³³P in Elliott's model with spin–orbit coupling: Casimir bounds

³³P is modelled as seven protons and ten neutrons in the sd shell, a finite basis of six oscillator orbitals, outside ¹⁶O. In MeV,
H = −0.02 Q·Q − 2 Σl·s,
where Q = Σ √(16π/5) r²Y₂ is Elliott's quadrupole operator within the shell (oscillator length 1), and Σl·s is the spin–orbit coupling. Bound the ground-state energy E.

Bounds are rounded outwards (lower ones down, upper ones up). Gaps come from the printed numbers.

E is at least the sum of the terms' separate minima, which group theory bounds. Q·Q = 4C − 3L(L + 1) ≤ 4C, with the SU(3) Casimir C = λ² + μ² + λμ + 3λ + 3μ. The orbital symmetry is a Young diagram of 17 boxes, with at most four columns (for the four spin–isospin states), the first two holding at least 10. Its greatest C comes from giving its rows to orbitals (n_z, n_x, n_y) in an extreme order, with λ = Σ(n_z − n_x) and μ = Σ(n_x − n_y). For [4 4 4 3 2],
4·(2,0,0) + 4·(1,1,0) + 4·(0,2,0) + 3·(1,0,1) + 2·(0,1,1) = (15, 14, 5), so (λ, μ) = (1, 9) and C = 121.
Another order gives 4·(2,0,0) + 4·(1,1,0) + 4·(1,0,1) + 3·(0,2,0) + 2·(0,1,1) = (16, 12, 6), so (λ, μ) = (4, 6) and C = 106.
The best eight of the nine diagrams are:
diagram | quanta | (λ, μ) | C | −0.08 C
[4 4 4 3 2] | (15, 14, 5) | (1, 9) | 121 | −9.68
[4 4 4 3 1 1] | 4·(2,0,0) + 4·(1,1,0) + 4·(0,2,0) + 3·(1,0,1) + (0,1,1) + (0,0,2) = (15, 13, 6) | (2, 7) | 94 | −7.52
[4 4 3 3 3] | 4·(2,0,0) + 4·(1,1,0) + 3·(1,0,1) + 3·(0,2,0) + 3·(0,1,1) = (15, 13, 6) | (2, 7) | 94 | −7.52
[4 4 4 2 2 1] | 4·(2,0,0) + 4·(1,1,0) + 4·(0,2,0) + 2·(1,0,1) + 2·(0,1,1) + (0,0,2) = (14, 14, 6) | (0, 8) | 88 | −7.04
[4 4 3 3 2 1] | 4·(2,0,0) + 4·(1,1,0) + 3·(1,0,1) + 3·(0,2,0) + 2·(0,1,1) + (0,0,2) = (15, 12, 7) | (3, 5) | 73 | −5.84
[4 4 3 2 2 2] | 4·(2,0,0) + 4·(1,1,0) + 3·(1,0,1) + 2·(0,2,0) + 2·(0,1,1) + 2·(0,0,2) = (15, 10, 9) | (5, 1) | 49 | −3.92
[4 3 3 3 3 1] | 4·(2,0,0) + 3·(1,1,0) + 3·(1,0,1) + 3·(0,2,0) + 3·(0,1,1) + (0,0,2) = (14, 12, 8) | (2, 4) | 46 | −3.68
[4 3 3 3 2 2] | 4·(2,0,0) + 3·(1,1,0) + 3·(1,0,1) + 3·(0,2,0) + 2·(0,1,1) + 2·(0,0,2) = (14, 11, 9) | (3, 2) | 34 | −2.72

Next, l·s is 1 in d5/2, 0 in s1/2 and −3/2 in d3/2. Filling in that order with protons and with neutrons, Σl·s ≤ [6·1 + 1·0] + [6·1 + 2·0 + 2·(−3/2)] = 9. Together, E ≥ −9.68 − 2·9 = −27.68 MeV.

The density-matrix conditions DQG (⟨O†O⟩ ≥ 0 for O quadratic in the nucleon operators) and T1, T2 (⟨O†O + OO†⟩ ≥ 0 for cubic O), averaged over isospin with ⟨T²⟩ ≥ 15/4, treat the terms together. The caps Q·Q ≤ 484 and Σl·s ≤ 9 can be added to them. Gaps to the best upper bound are shares of the quadrupole energy's cap, 9.68 MeV, and the relaxations' means are uncertified.
method | bound | gap | ⟨Q·Q⟩ | ⟨Σl·s⟩ | time
separate minima | ≥ −27.68 | 70% | – | – | –
DQG | ≥ −21.75 | 8.4% | 194.50 | 8.93 | 70 ms
DQG, caps | ≥ −21.75 | 8.4% | 194.50 | 8.93 | 80 ms
DQG, T1, T2 | ≥ −21.55 | 6.3% | 187.47 | 8.90 | 0.8 s
DQG, T1, T2, caps | ≥ −21.55 | 6.3% | 187.47 | 8.90 | 1 s
Hartree–Fock | ≤ −20.21 | – | 121.73 | 8.89 | 0.2 s
diagonalization | ≤ −20.94 | – | 179.17 | 8.68 | 1 s

With T1 and T2, the caps add nothing to these digits. In the best trial state, the terms fall short of their caps by 0.02·(484 − 179.17) ≈ 6.10 MeV (Q·Q) and 2·(9 − 8.68) ≈ 0.64 MeV (Σl·s). In all, −21.55 ≤ E ≤ −20.94 MeV, with the lower bound from the row for DQG, T1 and T2, whose own certificate isn't printed. Since no other term can pass its cap, the ground state has ⟨Q·Q⟩ ≥ (20.94 − 2·9)/0.02 ≥ 147.